Ground state of 27 particles with the Riesz repulsion 1/r² in an annulus

27 identical classical particles are confined to the flat annulus 0.5 ≤ ρ ≤ 1. Each of the 351 pairs adds v = 1/r², with r the straight-line distance. Enclose the lowest energy E₀ over all configurations.

Bounds, including the cost of any other n, are rounded outwards (lower ones down, upper ones up) after allowing for numerical error, which can move even a round value. Gaps come from the printed bounds.

The tangent in r² at r = 1.44 gives v ≥ 0.9645 − 0.23257r² (rounded outwards). All points lie in a ball of squared radius 1, so Σ_pairs r² ≤ 729, and E₀ ≥ 168. A regular 27-gon at ρ = 1 has the distances 0.232, 0.461, 0.684, 0.898, 1.099, 1.286, 1.455, 1.604, 1.732, 1.836, 1.916, 1.97, 1.997. Unrounded, they give v = 18.55, 4.701, 2.137, 1.241, 0.8279, 0.6051, 0.4725, 0.3886, 0.3333, 0.2965, 0.2724, 0.2578, 0.2508, so E₀ ≤ 820.

The best of 600 numerical descents (one mirror line), with its particles grouped by ρ, and with distances and energies from the unrounded positions:
particles | ρ | azimuths φ (°) | nearest r | Σv within
8 | 0.5 to 0.54 | 26 71 116 161 206 251 296 341 | 0.401 | 76.903
19 | 1 | 0 19 38 57 76 95 114 132 151 171 189 208 227 246 265 284 303 322 341 | 0.328 | 285.011
Pairs between rows add 209.002. The total, verified and rounded up, gives E₀ ≤ 570.92.

Let K(x, x′) = Σ_m K_m(ρ, ρ′) cos m(φ − φ′). If each K_m is a positive semidefinite form in a few functions of ρ, then Σ_ij K, with i = j included, is a sum of squares. Subtracting it and sharing the one-body terms among the pairs gives E₀ ≥ 351 min [v − 2K(x, x′) + W(x) + W(x′)] with W = −K(x, x)/26. With functions adapted to the trial configuration above, a semidefinite program picks K at sampled positions, and the minimum is then bounded rigorously on small cells that cover all positions. Its dual, the relaxed optimum, is a pair distribution that no configuration need have. The table gives its (uncertified) particle count and mean ρ in zones cut midway between the rows above. Gaps are relative to 27a|v′(a)| = 502, with a = 0.328 the median nearest distance.
functions for m = 0, 1, … | relaxed optimum | lower bound | gap | seconds
3 2 2 1 1 | 0.06 at 0.57, 26.94 at 1 | 375 | 39% | 7.7
4 2 2 2 2 2 1 1 1 | 5.93 at 0.5, 21.07 at 1 | 510.7 | 12% | 8.0
5 4 3 3 3 3 3 2 2 1 1 1 1 1 | 7.83 at 0.53, 19.17 at 1 | 562.26 | 1.7% | 11
6 5 5 5 5 4 4 4 4 4 3 3 3 2 2 1 1 1 1 1 | 8.1 at 0.52, 18.9 at 1 | 570.53 | 0.078% | 15
8 7 7 6 6 6 6 6 6 6 5 5 5 5 4 4 3 3 3 2 2 2 2 1 1 1 1 1 | 8.04 at 0.52, 18.96 at 1 | 570.48 | 0.088% | 21
Where the bound falls, the larger basis gained less than was lost in solving and verifying.

A harmonic costs nothing on a thin ring where its own sum vanishes. On the trial's largest row, the unrounded angles give Σ_ij cos m(φ − φ′) = 0, 0, 1×10⁻⁶, 0.003, 3×10⁻⁹, 0, 9×10⁻⁶, 0.002, 0, 0, 0.003, 2×10⁻⁵, 0, 1×10⁻⁸ for m = 1 to 14. Most of the best kernel's gap of 0.39 is lost in passing from sampled positions to whole cells.

The number n of particles with ρ < 0.765625 is 8 in the trial and 8.1 in the best kernel's relaxed optimum. Once n is fixed, pairs with two, one or no particles there can have separate minima. For n = 8 a new kernel gives 28 × 1.53315 + 152 × 1.6181 + 171 × 1.6481 ≥ 570.70. One more kernel is made for n = 0 to 7 together and one for n = 9 to 27 together (36 s in all), and each n takes the best bound from any kernel, the earlier ones included:
n | E, at least
0 to 5 | 588.26
6 | 581.98
7 | 574.89
8 | 570.70
9 | 572.44
10 | 576.43
11 to 27 | 580.35
Every ground state thus has n = 8, and any other n costs at least 1.5 more. In all, 570.70 ≤ E₀ ≤ 570.92, a gap of 0.044% against the tangent's 80%.